Proving the ground-state spin of a seven-site cluster with 11 bonds as a hopping varies

The seven sites have one orbital each, and the 11 bonds are 1–2–…–7, 1–5, 2–5, 2–7, 3–7 and 4–6. The Hamiltonian is H = −t Σ hᵢⱼ + U Σ nᵢ↑nᵢ↓, where hᵢⱼ = Σσ (c†ᵢσ cⱼσ + h.c.) hops along a bond. Here t = 1 and U = 4, so energies are in units of t.

Let H(λ) be this Hamiltonian with the hopping on 2–5 multiplied by λ. E(S) is the finite model's lowest energy with four electrons and total spin S. Which spin is lowest at each point of 1 ≤ λ ≤ 2?

Lower bounds are rounded down, intervals where the spin is proved are rounded inwards, and those that contain a crossing outwards. Percentages come from the printed intervals.

Values on a grid prove nothing in between, but each E is a minimum of functions linear in λ, and so is concave. It therefore lies above the chord through any two lower bounds, between their points, and below the straight line ⟨H(λ)⟩ of any one trial state, whose slope is that state's hopping energy on the scaled bonds per unit λ. The lower bounds below come from verified Cholesky factorizations (the numbers of multiplets are 196 for S = 0 and 210 for S = 1; 0.1 s in all), and the lines from the lowest state at each point, rounded upwards.

λ | E(0) ≥ | line above E(0) | E(1) ≥ | line above E(1) | other spins ≥
1 | −7.1109 | −6.3801 − 0.7306λ | −7.2546 | −6.6893 − 0.5652λ | −5.2361
1.42 | −7.5217 | −5.8924 − 1.1473λ | −7.5315 | −6.4665 − 0.7498λ | −5.3729
1.5 | −7.6150 | −5.8382 − 1.1845λ | −7.5928 | −6.4186 − 0.7827λ | −5.4043
2 | −8.2464 | −5.5987 − 1.3238λ | −8.0321 | −6.0933 − 0.9693λ | −5.6353

The lines above E(0) from λ = 1.5 and 2 meet at λ ≈ 1.7193, at a height of −7.8747. The nearest rival chord, under E(1), is at −7.7855 there and clears both ends too, so S = 0 on that whole interval. Between λ = 1.42 and 1.5, the chord under E(0) minus the line −6.4665 − 0.7498λ above E(1) goes from 0.009516 to −0.0238, which gives S = 1 from 1.42 up to 1.4428. Between λ = 1.5 and 1.42, the chord under E(1) minus the line −5.8382 − 1.1845λ above E(0) goes from 0.02215 to −0.01131, which gives S = 0 from 1.5 down to 1.448. The points were chosen one at a time, each near the middle of a long stretch that was still open. Using every interval's chords and the lines from its two ends, they decide this much:

point added | proved | share of the range left open
1 and 2 | S = 1 on (1, 1.25); S = 0 on (1.61, 2) | 36%
1.5 | S = 1 on (1, 1.4); S = 0 on (1.46, 2) | 6.0%
1.42 | S = 1 on (1, 1.4428); S = 0 on (1.4461, 2) | 0.33%

The triplet and the singlet cross somewhere in 1.4428 ≤ λ ≤ 1.4461. At λ = 1.42 their lines' slopes are −0.7498 and −1.1473, so raising λ favours the singlet.